Two-electron density-matrix bounds for isocyanogen (CNCN) with C2–N2 at 1.7 Å, (12e, 11o)

The model geometry is linear, with these bond lengths in Å: C1–N1 1.16; C1–N2 1.31; C2–N2 1.19. From there C2–N2 is set to 1.7 Å, the pieces moving rigidly. H is the Coulomb Hamiltonian of 12 electrons in the 11 natural orbitals of a ¹A₁ CASSCF/STO-3G solution, with 7 inner orbitals (7 a₁) kept full. This finite model is defined by its integrals in double precision, and its lower bounds say nothing about the continuum.

Orbitals (C2v labels; main atomic weights):
1 (a₁): σ(C2–N2); C2 2s 68%, N2 2p 20%
2 (b₁), 3 (b₂): π(C1–N1, C1–N2); C1 2p 49%, N1 2p 35%
4 (a₁): nonbonding σ; C2 2p 30%, C2 2s 27%, N2 2s 21%
5 (b₁), 6 (b₂): π(C2–N2); N2 2p 52%, C2 2p 29%
7 (b₁), 8 (b₂): π*(C2–N2); C2 2p 70%, N2 2p 22%
9 (b₁), 10 (b₂): π*(C1–N1, C1–N2); C1 2p 49%, N1 2p 39%
11 (a₁): σ*(C2–N2); C2 2p 68%, N2 2s 17%

The determinant Φ with occupations |22222200000⟩ lies at −181.9055 hartree. E is H's lowest singlet eigenvalue, in millihartree (mEh) from there, and −E will be called the correlation energy. How closely does each positivity condition bound E, and what does it forbid?

Energy bounds are rounded outwards (lower ones down, upper ones up). The gaps and percentages that follow come from the printed numbers, and are rounded down where marked ≥.

⟨H⟩ is linear in the one- and two-electron density matrices (the moments), so its minimum under conditions that every state obeys is a lower bound, here certified in interval arithmetic. The minimizing moments are called the optimum. With annihilators a, occupations n = a†a and their total N, ⟨B†B⟩ ≥ 0 for any linear combination B of monomials aa (D), a†a† (Q) or a†a (G). For aaa (T1) or a†aa (T2), the three-electron terms cancel in ⟨B†B + BB†⟩ ≥ 0. The moments are spin-invariant, and obey the sum rules ⟨X(N − 12)⟩ = ⟨XS_z⟩ = 0 for X = 1 or a†a. So the 12 electrons form 21 singlet and 45 triplet pairs, and the 10 holes 15 and 30. The 1,081 distinct moments fill blocks of these sizes.
operators | A₁ | A₂ | B₁ | B₂
D, Q, spin 0 | 26 | 16 | 12 | 12
D, Q, spin 1 | 15 | 16 | 12 | 12
G, spin 0 | 41 | 32 | 24 | 24
G, spin 1 | 41 | 32 | 24 | 24
T1, spin 1/2 | 104 | 96 | 120 | 120
T1, spin 3/2 | 37 | 48 | 40 | 40
T2, spin 1/2 | 315 | 288 | 364 | 364
T2, spin 3/2 | 141 | 144 | 160 | 160

H couples Φ by V = 237 mEh to a function with occupations |22221111000⟩ that lies Δ = 671 above it, so those two alone reach about Δ/2 − √(V² + Δ²/4) = −75. Full CI (15,512 ¹A₁ functions) gives a state Ψ with the leading weights |22222200000⟩ 0.696, |22221111000⟩ 0.046, |22222002000⟩ 0.042, |22220220000⟩ 0.042, |21221210100⟩ 0.0097, |22122101010⟩ 0.0097 and occupations 1.969, 1.934, 1.934, 1.930, 1.772, 1.772, 0.236, 0.236, 0.075, 0.075, 0.067. Another singlet lies only about 104 mEh higher, so an optimum may resemble a mixture of states more than Ψ. Ψ proves E ≤ −335.52 and is numerically exact, so a lower bound's gap to that is its own slack. Among cheaper upper bounds, CISD (144 functions) gives −264, CISDT (904 functions) gives −286 and CISDTQ (3,482 functions) gives −323.0.

In the ladder, Pauli caps each spin orbital at one electron. An eigenvalue is the least value of a condition's mean square over B with coefficients of norm 1, and the last column has those below −10⁻⁵ of the next two conditions, at each optimum.
conditions | E ≥ | gap | gap over −E | seconds | eigenvalues
D | −10563 | 10227.48 | 3048% | 0.4 | Q −4.9, G −21
D+Pauli | −8446 | 8110.48 | 2417% | 0.5 | Q −1.0, G −8.0
DQ | −4552 | 4216.48 | 1257% | 0.6 | G −4.0, T1 −0.50
DG | −450.0 | 114.48 | 34% | 0.6 | Q −0.12, T1 −0.12
DQG | −400.1 | 64.58 | 19% | 0.7 | T1 −0.030, T2 −0.045
DQG+T1 | −378.9 | 43.38 | 13% | 1.9 | T2 −0.019
DQG+T2 | −347.16 | 11.64 | 3.5% | 19 | T1 −0.0026
DQG+T1+T2 | −347.10 | 11.58 | 3.5% | 18 | –

D alone lets orbital 1 [σ(C2–N2)] hold 5.09 electrons, and Pauli closes 21% of the D gap.

The D+Pauli optimum violates Q, for example on orbital 4 [nonbonding σ]. For B = a†₄↑a†₄↓, B†B = (1−n₄↑)(1−n₄↓) = 1 − n₄↑ − n₄↓ + n₄↑n₄↓ has the mean 0.015 in Ψ, but −0.989 in that optimum. In all, Q closes 48% of the D+Pauli gap. Imposing this inequality alone gives E ≥ −8374, or 1.8% of the gain from Q.

The DQ optimum violates G, for example on orbitals 2, 3 [π(C1–N1, C1–N2)] and 7, 8 [π*(C2–N2)]. Take B₁ = a†₇↓a₈↓ and B₂ = a†₂↑a₃↑.
rounded mean of | Ψ | DQ
B₁†B₁ = (1−n₇↓)n₈↓ = n₈↓ − n₇↓n₈↓ | 0.098 | 0.359
B₂†B₂ = (1−n₂↑)n₃↑ = n₃↑ − n₂↑n₃↑ | 0.029 | 0.207
B₁†B₂ = a†₈↓a₇↓a†₂↑a₃↑ = a†₂↑a†₈↓a₇↓a₃↑ | 0.001 | 1.055
In the last column the cross term's size exceeds the Cauchy–Schwarz limit √(0.359×0.207) = 0.273. For B = B₁ − B₂, ⟨B†B⟩ = 0.359 + 0.207 − 2×1.055 = −1.544, against 0.125 in Ψ. In all, G closes 98% of the DQ gap. Imposing this 2×2 block alone gains next to nothing. All of G on these 4 orbitals gains next to nothing.

The DG optimum violates Q, for example on orbitals 5 [π(C2–N2)] and 7 [π*(C2–N2)]. Take B₁ = a†₇↑a†₇↓ and B₂ = a†₅↑a†₅↓.
rounded mean of | Ψ | DG
B₁†B₁ = (1−n₇↑)(1−n₇↓) = 1 − n₇↑ − n₇↓ + n₇↑n₇↓ | 0.833 | 0.771
B₂†B₂ = (1−n₅↑)(1−n₅↓) = 1 − n₅↑ − n₅↓ + n₅↑n₅↓ | 0.062 | 0.066
B₁†B₂ = a₇↓a₇↑a†₅↑a†₅↓ = a†₅↑a†₅↓a₇↓a₇↑ | −0.198 | −0.247
In the last column the cross term's size exceeds the Cauchy–Schwarz limit √(0.771×0.066) = 0.226. For B = B₁ + 3B₂, ⟨B†B⟩ = 0.771 + 9×0.066 − 6×0.247 = −0.117, against 0.203 in Ψ. In all, Q closes 44% of the DG gap. Imposing this 2×2 block alone gains next to nothing. All of Q on these 2 orbitals gives E ≥ −449.5, or 1.0% of the gain from Q.

The DQG optimum violates T1, for example on orbitals 2 [π(C1–N1, C1–N2)], 5 [π(C2–N2)] and 9 [π*(C1–N1, C1–N2)]. For B = a₉↑a₅↑a₂↑ (braces are anticommutators), {B†, B} = n₂↑n₅↑n₉↑ + (1−n₂↑)(1−n₅↑)(1−n₉↑) = 1 − n₂↑ − n₅↑ − n₉↑ + n₂↑n₅↑ + n₂↑n₉↑ + n₅↑n₉↑ has the mean 0.002 in Ψ, but −0.011 in that optimum. In all, T1 closes 33% of the DQG gap. Imposing this inequality alone gives E ≥ −399.8, or 1.4% of the gain from T1. All of T1 on these 3 orbitals gives E ≥ −399.8, or 1.4% of that gain.

The DQG optimum violates T2, for example on orbitals 2 [π(C1–N1, C1–N2)], 7 [π*(C2–N2)] and 9 [π*(C1–N1, C1–N2)]. For B = a†₇↓a₉↑a₂↑, {B†, B} = n₂↑(1−n₇↓)n₉↑ + (1−n₂↑)n₇↓(1−n₉↑) = n₇↓ − n₂↑n₇↓ + n₂↑n₉↑ − n₇↓n₉↑ has the mean 0.012 in Ψ, but −0.005 in that optimum. In all, T2 closes 82% of the DQG gap. Imposing this inequality alone gains next to nothing. All of T2 on these 3 orbitals gains next to nothing.

The DQG+T1 optimum violates T2, for example on orbitals 1 [σ(C2–N2)], 4 [nonbonding σ] and 5, 6 [π(C2–N2)]. Take B₁ = a†₆↓a₆↑a₅↑, B₂ = a†₄↓a₅↑a₄↑ and B₃ = a†₁↓a₅↑a₁↑.
rounded mean of | Ψ | DQG+T1
{B₁†, B₁} = n₅↑n₆↑(1−n₆↓) + (1−n₅↑)(1−n₆↑)n₆↓ = n₆↓ + n₅↑n₆↑ − n₅↑n₆↓ − n₆↑n₆↓ | 0.0336 | 0.0369
{B₂†, B₂} = n₄↑(1−n₄↓)n₅↑ + (1−n₄↑)n₄↓(1−n₅↑) | 0.0177 | 0.0151
{B₃†, B₃} = n₁↑(1−n₁↓)n₅↑ + (1−n₁↑)n₁↓(1−n₅↑) | 0.0069 | 0.0021
{B₁†, B₂} = −[n₅↑ + (1−n₅↑)]a†₄↓a†₆↑a₆↓a₄↑ = −a†₄↓a†₆↑a₆↓a₄↑ | 0.0027 | 0.0070
{B₁†, B₃} = −[n₅↑ + (1−n₅↑)]a†₁↓a†₆↑a₆↓a₁↑ = −a†₁↓a†₆↑a₆↓a₁↑ | 0.0017 | 0.0048
{B₂†, B₃} = [n₅↑ + (1−n₅↑)]a†₁↓a†₄↑a₄↓a₁↑ = a†₁↓a†₄↑a₄↓a₁↑ | −0.0042 | −0.0049
For B = B₁ − 2B₂ − 4B₃, the last column gives ⟨B†B + BB†⟩ = 0.0369 + 4×0.0151 + 16×0.0021 − 4×0.0070 − 8×0.0048 − 16×0.0049 = −0.0139, against 0.1232 in Ψ. In all, T2 closes 73% of the DQG+T1 gap. Imposing this 3×3 block alone gains next to nothing. All of T2 on these 4 orbitals gains next to nothing.

The optima's moments, here and above, are uncertified. In this selection, n with no arrow counts both spins, and S is an orbital's spin.
rounded mean of | Ψ | DQG+T1+T2 | DQG+T1 | DQG | DQ
n₁ | 1.969 | 1.968 | 1.959 | 1.947 | 1.508
n₂, n₃ | 1.934 | 1.929 | 1.919 | 1.912 | 1.001
n₄ | 1.930 | 1.926 | 1.911 | 1.903 | 1.431
n₅, n₆ | 1.772 | 1.725 | 1.707 | 1.708 | 1.001
n₇, n₈ | 0.236 | 0.283 | 0.308 | 0.318 | 1.000
n₉, n₁₀ | 0.075 | 0.082 | 0.090 | 0.097 | 1.000
n₁₁ | 0.067 | 0.068 | 0.083 | 0.079 | 1.055
a†₇↑a†₇↓a₅↓a₅↑ | −0.198 | −0.205 | −0.222 | −0.227 | 0.000
a†₉↑a†₉↓a₂↓a₂↑ | −0.101 | −0.103 | −0.124 | −0.144 | 0.000
a†₁₁↑a†₁₁↓a₄↓a₄↑ | −0.085 | −0.092 | −0.100 | −0.107 | 0.000
S₅·S₇ | −0.034 | −0.037 | −0.037 | −0.028 | 0.000
S₇·S₈ | −0.027 | −0.025 | −0.042 | −0.041 | 0.106

So −347.10 ≤ E ≤ −335.52. CISD provably holds at least 264/400.1 ≥ 65.9% of the correlation energy by DQG, and 264/347.10 ≥ 76.0% by DQG+T1+T2.